Bounds on the charge gap of 1,8-naphthyridine in the Hubbard model

The molecule is C₈H₆N₂, with the SMILES c1cnc2ncccc2c1. Its 10 heavy atoms, numbered in that order, have one π orbital each, and the 11 bonds are 1–2–…–10, 1–10 and 4–9. The Hamiltonian is H = −t Σ hᵢⱼ + Σ εᵢnᵢ + U Σ nᵢ↑nᵢ↓, where hᵢⱼ = Σσ (c†ᵢσ cⱼσ + h.c.) hops along a bond. Here t = 1 and U = 6, so energies are in units of t. The site energy εᵢ is −0.5 on nitrogens 3 and 5, and 0 elsewhere.

E(N) is the lowest energy of this finite lattice model with N π electrons and any spin. We bound Δ = E(11) + E(9) − 2E(10), the model's ionization energy less its electron affinity.

Bounds are rounded outwards (lower ones down, upper ones up). Differences and percentages come from the printed numbers.

The Hückel levels are −2.4165, −1.7119, −1.4585, −1, −0.8124, 0.4596, 1, 1.1452, 1.5647 and 2.2298, so 10 free electrons close a shell below a gap of 1.2720. Atom by atom, the frontier orbitals are (0.33, −0.14, −0.45, 0, 0.45, 0.14, −0.33, −0.41, 0, 0.41) at −0.8124 and (0.21, 0.35, −0.37, 0, 0.37, −0.35, −0.21, 0.45, 0, −0.45) at 0.4596.

energy | N = 9 | N = 10 | N = 11 | second difference
free electrons | −13.9862 | −14.7986 | −14.3390 | 1.2720
least interaction energy | 0 | 0 | 6 | 6
best determinant found (upper bounds) | −5.402 | −4.551 | 0.327 | 4.027
Lanczos vector (upper bounds) | −6.946 | −5.627 | −1.174 | 3.134

The Lanczos vectors have spins 1/2, 0 and 1/2. To prove Δ > 0, lower bounds on E(9) and E(11) must add up to more than 2×(−5.627) = −11.254. For each N we minimize ⟨H⟩ over moments for which ⟨A†B⟩ is a positive semidefinite matrix and ⟨A†(Σnᵢ − N)⟩ = 0, averaging over the symmetry (1↔7, 2↔6, 3↔5, 8↔10), and verify the dual solution in interval arithmetic. For N = 9 and 11 every multiplet has a member with total Sᶻ = ½, so that is fixed too. Rung 0 draws A and B from 1, cᵢσ, nᵢ, nᵢ↑nᵢ↓, cᵢ↑cᵢ↓ and the spins Sᵢ, and each later rung adds a family, all together with adjoints, spin-rotated images and i ↔ j.

rung | added | most moments | seconds | E(9) ≥ | E(10) ≥ | E(11) ≥ | Δ ≥ | Δ ≤
0 | – | 331 | 0.6 | −13.985 | −14.684 | −8.327 | −11.058 | 21.248
1 | nᵢ↓cᵢ↑ on the 10 atoms | 473 | 0.9 | −8.491 | −6.742 | −2.666 | 0.097 | 5.364
2 | Sᶻᵢcⱼ↑ + S⁻ᵢcⱼ↓ on the 11 bonds | 1063 | 4.2 | −7.798 | −6.185 | −1.996 | 1.460 | 4.250
3 | Sᶻᵢcₖ↑ + S⁻ᵢcₖ↓ on the 14 pairs i, k two bonds apart | 2431 | 39 | −7.647 | −5.950 | −1.846 | 1.761 | 3.780
4 | Sᶻᵢ(nⱼ↓ − ½)cⱼ↑ + S⁻ᵢ(nⱼ↑ − ½)cⱼ↓ on the 11 bonds | 3759 | 80 | −7.436 | −5.806 | −1.634 | 2.184 | 3.492
5 | Sᵢ×Sⱼ on the 11 bonds | 3841 | 80 | −7.434 | −5.790 | −1.632 | 2.188 | 3.460

Rung 1 is the first to prove Δ > 0. By the last, 10 electrons are favoured over both 9 and 11 for every chemical potential between −5.627 + 7.434 = 1.807 and −1.632 + 5.627 = 3.995. From rung 2 on, the interaction provably widens the free gap of 1.2720. Rung 3 shows that the determinants' 4.027 is too high. The last brackets on the three energies are 0.488, 0.163 and 0.458 wide, which makes that on Δ 1.272 wide, or 41% of the trial states' |Δ|.

Rung 3 gives these bounds when it is told less about the sector.

rung 3 with | E(9) ≥ | E(10) ≥ | E(11) ≥ | Δ ≥ | Δ ≤
no condition on Sᶻ | −7.712 | −5.950 | −1.912 | 1.630 | 3.780
only ⟨Σnᵢ⟩ = N | −7.712 | −5.950 | −1.912 | 1.630 | 3.780

These are some of the last rung's uncertified moments, with the symmetry-averaged trial states' in brackets.

moment | N = 9 | N = 10 | N = 11
⟨n₁⟩ | 0.902 (0.908) | 0.998 (0.998) | 1.075 (1.067)
⟨n₂⟩ | 0.903 (0.912) | 0.991 (0.991) | 1.078 (1.072)
⟨n₃⟩ | 0.947 (0.943) | 1.021 (1.020) | 1.152 (1.183)
⟨n₄⟩ | 0.866 (0.883) | 0.987 (0.988) | 1.122 (1.110)
⟨n₈⟩ | 0.887 (0.863) | 0.998 (0.999) | 1.079 (1.080)
⟨n₉⟩ | 0.855 (0.864) | 0.997 (0.998) | 1.109 (1.088)
Σ⟨nᵢ↑nᵢ↓⟩ | 0.491 (0.524) | 0.684 (0.667) | 1.495 (1.532)

For other values of U rung 3 gives:

U | E(9) | E(10) | E(11) | Δ ≥ | trial Δ | Δ ≤
1 | [−12.194, −12.130] | [−12.462, −12.430] | [−11.503, −11.452] | 1.163 | 1.278 | 1.342
2 | [−10.781, −10.575] | [−10.516, −10.404] | [−9.042, −8.868] | 0.985 | 1.365 | 1.589
4 | [−8.836, −8.313] | [−7.689, −7.405] | [−5.049, −4.564] | 0.925 | 1.933 | 2.501
8 | [−6.871, −6.111] | [−4.864, −4.580] | [0.935, 1.673] | 3.224 | 4.722 | 5.290
16 | [−5.432, −4.700] | [−2.992, −2.853] | [10.379, 11.099] | 10.653 | 12.105 | 12.383